Closed-form bounds for a C₂₄H₁₆ hydrocarbon with five hexagons in the Hubbard model

The molecule is C₂₄H₁₆, with the SMILES C=C1C=CC(=C2C=CC3=C4C2=CC2=CC=CC=C2C4=CC=C3)C=C1. Its 24 carbons, numbered in that order, have one π orbital each, and the 28 bonds are 1–2–…–22, 23–24, 2–24, 5–23, 6–11, 9–22, 10–19 and 13–18. The Hamiltonian is H = −t Σ hᵢⱼ + U Σ nᵢ↑nᵢ↓, where hᵢⱼ = Σσ (c†ᵢσ cⱼσ + h.c.) hops along a bond. Here t = 1 and U = 2.4, so energies are in units of t.

We bracket E₀, the lowest energy of this finite lattice model with 24 π electrons, from the bond graph and its spectrum. Working figures are rounded, while bounds come from interval arithmetic.

Bounds are rounded outwards (lower ones down, upper ones up), and working figures to the nearest. Gaps and percentages come from the printed bounds.

The graph is bipartite, with the 12 atoms 1, 3, 5, 7, 9, 11, 13, 15, 17, 19, 21 and 24 on one sublattice and 12 on the other, so by Lieb's theorem the ground state has spin 0. Its adjacency matrix A has no zero eigenvalues, and the eigenvalues are ±x, where y = x² solves y¹² − 28y¹¹ + 337y¹⁰ − … + 25 = 0. So x = 2.55714, 2.22981, 2.05424, 1.81724, 1.49867, 1.39553, 1.19873, 1 (twice), 0.89417, 0.71791 and 0.14596. Dropping the repulsion gives E₀ ≥ −2Σx ≥ −33.019.

Langer and Mattis's bound splits H − 14.4 by spin, into two copies of Tσ + 0.6Σsᵢ(nᵢσ − ½), where Tσ is one spin's hopping and sᵢ = 2nᵢ,−σ − 1 = ±1 is conserved. With s the diagonal matrix of those signs, each is at least −½tr√(A² + 0.36 − 0.6(As + sA)). Changing sign on one sublattice reverses only the last term, so by concavity it can be dropped:
E₀ ≥ 14.4 − tr√(A² + 0.36) ≈ 14.4 − 2(2.6266 + 2.3091 + 2.1401 + 1.9137 + 1.6143 + 1.5190 + 1.3405 + 2×1.1662 + 1.0768 + 0.9356 + 0.6175) = −22.4512, and the certified bound is E₀ ≥ −22.452.

Counting closed walks avoids the eigenvalues. From tr A² = 56, Jensen's inequality gives E₀ ≥ 14.4 − 24√(7/3 + 0.36) ≥ −24.988. The graph has 28 bonds, 41 two-bond paths, 60 three-bond paths, nine three-armed stars and five 6-cycles, so tr A⁴ = 2×28 + 4×41 = 220 and tr A⁶ = 2×28 + 12×41 + 6×60 + 12×9 + 12×5 = 1076. The Gauss rule with these moments of y = x² has nodes at the roots of 134y² − 844y + 741, 1.0545 and 5.2440, with weights 16.6741 and 7.3259. It can only overestimate √(y + 0.36), whose fourth derivative is negative, so E₀ ≥ −22.774, which recovers 87% of the 2.536 that Jensen lost.

For upper bounds, let the two spins fill the negative levels of −A with opposite staggered potentials ±Δ. At Δ = 0.5, with ω = √(x² + Δ²), each eigenvalue ±x contributes −x²/ω to the hopping energy and Δ/ω to the total staggered moment.

x | eigenvalues | ω | x²/ω | Δ/ω
2.55714 | 2 | 2.6056 | 2.5096 | 0.1919
2.22981 | 2 | 2.2852 | 2.1758 | 0.2188
2.05424 | 2 | 2.1142 | 1.9960 | 0.2365
1.81724 | 2 | 1.8848 | 1.7521 | 0.2653
1.49867 | 2 | 1.5799 | 1.4216 | 0.3165
1.39553 | 2 | 1.4824 | 1.3138 | 0.3373
1.19873 | 2 | 1.2988 | 1.1064 | 0.3850
1.00000 | 4 | 1.1180 | 0.8945 | 0.4472
0.89417 | 2 | 1.0245 | 0.7804 | 0.4880
0.71791 | 2 | 0.8749 | 0.5891 | 0.5715
0.14596 | 2 | 0.5209 | 0.0409 | 0.9599

The hopping energy is −30.9494, and the moment per atom is m = 0.40543. Each atom's double occupancy is (1 − mᵢ²)/4, and uneven moments only lower the total, so this spin-density wave's repulsion is at most 14.4(1 − m²) ≈ 12.0330, and E₀ ≤ −18.916. A self-consistent unrestricted determinant reaches −19.031, with |n↑ − n↓| = 0.77 (1), 0.48 (12), 0.42 (8), 0.41 (3, 24), 0.39 (22), 0.38 (4, 20, 23), 0.37 (7), 0.36 (14), 0.35 (6), 0.33 (17), 0.32 (5, 16, 21), 0.31 (2, 15), 0.28 (11), 0.27 (18), 0.26 (9, 19) and 0.24 (10, 13) on the atoms in brackets.

The free determinant Φ can also be mixed with Σ(nᵢ↑ − ½)(nᵢ↓ − ½)Φ. Φ's bond orders pᵢⱼ = (sign A)ᵢⱼ run from 0.455 on 18–19 to 0.775 on 3–4. Before rounding, they have Σp⁴ = 4.045 over all pairs and Σp³ = 6.201 over bonds. By Wick's theorem the new state has norm² v = (24 + 2×4.045)/16 = 2.006, and lies (33.019 + 2×6.201)/(4v) = 5.661 above Φ. This two-state mixture has about −18.619 + 2.8305 − √(2.8305² + 5.76v), and gives E₀ ≤ −20.211.

With the two-state mixture, −22.452 ≤ E₀ ≤ −20.211, a gap of 11% of that state's binding energy from separate atoms. Redoing the closed-form constructions at other U, with Δ retuned (to 0, the free determinant, for U ≤ 1), gives:

U | E₀ ≥ | ≤ spin-density wave | ≤ two-state mixture | gap to the best of these
0.5 | −30.246 | −30.018 | −30.106 | 0.47%
1 | −27.837 | −27.018 | −27.353 | 1.8%
2 | −23.815 | −21.084 | −22.192 | 7.3%
4 | −18.080 | −12.827 | −12.520 | 41%
8 | −11.748 | −6.833 | 6.134 | 72%
16 | −6.625 | −3.478 | 42.977 | 90%